Casimir bounds for a Heisenberg magnet on an infinite decorated chain of three sites per cell

Site i has spin sᵢ and spin vector Sᵢ (ħ = 1). H is the sum of h over all shifts of the site numbers by multiples of 3. Enclose the ground-state energy per cell, e₀, for
  (a) h = 3S₁·S₂ + 3S₂·S₃ + 3S₂·S₅ + 5S₃·S₄, with all spins 1/2
  (b) h = S₁·S₂ + S₂·S₃ + 2S₂·S₅ + 3S₃·S₄, with all spins 1/2
  (c) h = 2S₁·S₂ + S₂·S₃ + S₂·S₅ + 2S₃·S₄, with all spins 1

(a) Giving each term its own lowest eigenvalue, e₀ ≥ −21/2. Larger blocks can do better, and the addition of angular momenta solves some of them. Translates of a term count as the same term.

If the spins of two groups of sites add up to p ≥ q, the scalar product of their spin vectors is at least −q(p + 1). Allowing stars (a site with some of its neighbours), write h as the sum of the left sides in
  2S₄·S₃ ≥ −2·(1/2)·(3/2) = −3/2
  (3/2)S₄·(S₃ + S₅) ≥ −(3/2)·(1/2)·2 = −3/2
  (3/2)S₅·(S₂ + S₄ + S₆ + S₈) ≥ −(3/2)·(1/2)·3 = −9/4
  (3/2)S₃·(S₂ + S₄) ≥ −3/2
The shared terms add up: 2 + 3/2 + 3/2 = 5 for S₃·S₄; 3/2 + 3/2 = 3 for S₁·S₂, S₂·S₃; (3/2)·2 = 3 for S₂·S₅. So e₀ ≥ −27/4 = −6.75. Allowing bipartite blocks (two groups with every bond between them) gains nothing.

For an upper bound, take the state, repeated every six sites, with
  S₆ + S₈ (spin 1) and S₅ + S₇ (spin 1) coupled to spin 0, with scalar product −2
  the singlet S₃·S₄ = −3/4
In a group of sites at its largest spin p, Sᵢ acts as sᵢ/p times the group's spin, and an inner bond gives sᵢsⱼ. A bond between separate factors of the state gives ⟨Sᵢᶻ⟩⟨Sⱼᶻ⟩. Two cells give e₀ ≤ [3·(−1/2) + 5·(−3/4) + 3·(−1/2) + 3·(−1/2) + 5·(−1/2)]/2 = −43/8 = −5.375.

Hence −6.75 ≤ e₀ ≤ −5.375, a gap of 26% of the trial energy's depth below the spectrum's mean (at 0). A ring of 12 sites gives −6.054 (uncertified).

(b) Term by term, e₀ ≥ −21/4.

Allowing stars, write h as the sum of the left sides in
  3S₄·S₃ ≥ −3·(1/2)·(3/2) = −9/4
  S₅·(S₂ + S₄ + S₆ + S₈) ≥ −(1/2)·3 = −3/2
Here 1·2 = 2 for S₂·S₅. So e₀ ≥ −15/4 = −3.75. Allowing bipartite blocks gains nothing.

For an upper bound, take the state, repeated every six sites, with
  the singlets S₃·S₄ = S₅·S₈ = S₆·S₇ = −3/4
Two cells give e₀ ≤ [3·(−3/4) + 2·(−3/4) + 3·(−3/4)]/2 = −3.

Hence −3.75 ≤ e₀ ≤ −3, a gap of 25% of the trial energy's depth below the spectrum's mean (at 0). A ring of 12 sites gives −3.385.

(c) Term by term, e₀ ≥ −12.

Allowing stars, write h as the sum of the left sides in
  (3/2)S₄·(S₃ + S₅) ≥ −(3/2)·1·3 = −9/2
  (1/2)S₅·(S₂ + S₄ + S₆ + S₈) ≥ −(1/2)·1·5 = −5/2
  (1/2)S₃·(S₂ + S₄) ≥ −(1/2)·1·3 = −3/2
Here 3/2 + 1/2 = 2 for S₃·S₄, S₁·S₂; (1/2)·2 = 1 for S₂·S₅; 1/2 + 1/2 = 1 for S₂·S₃. So e₀ ≥ −17/2 = −8.5. Allowing bipartite blocks gains nothing.

For an upper bound, take the state, repeated every six sites, with
  S₃ + S₅ (spin 2) and S₄ coupled to spin 1 up, with scalar product −3 and ⟨S₃ᶻ⟩ = ⟨S₅ᶻ⟩ = 3/4, ⟨S₄ᶻ⟩ = −1/2
  S₆ + S₈ (spin 2) and S₇ coupled to spin 1 down, with scalar product −3 and ⟨S₆ᶻ⟩ = ⟨S₈ᶻ⟩ = −3/4, ⟨S₇ᶻ⟩ = 1/2
The moments follow from a rule: if spins p and q are coupled to total spin S with Sᶻ = S, the first has the mean z component [S(S+1) + p(p+1) − q(q+1)]/(2S + 2). Two cells give e₀ ≤ [2·(−3/2) + (−3/4)·(3/4) + (−3/4)·(3/4) + 2·(−3/2) + 2·(−3/2) + (3/4)·(−3/4) + (3/4)·(−3/4) + 2·(−3/2)]/2 = −57/8 = −7.125.

Hence −8.5 ≤ e₀ ≤ −7.125, a gap of 19% of the trial energy's depth below the spectrum's mean (at 0). A ring of 9 sites gives −7.533.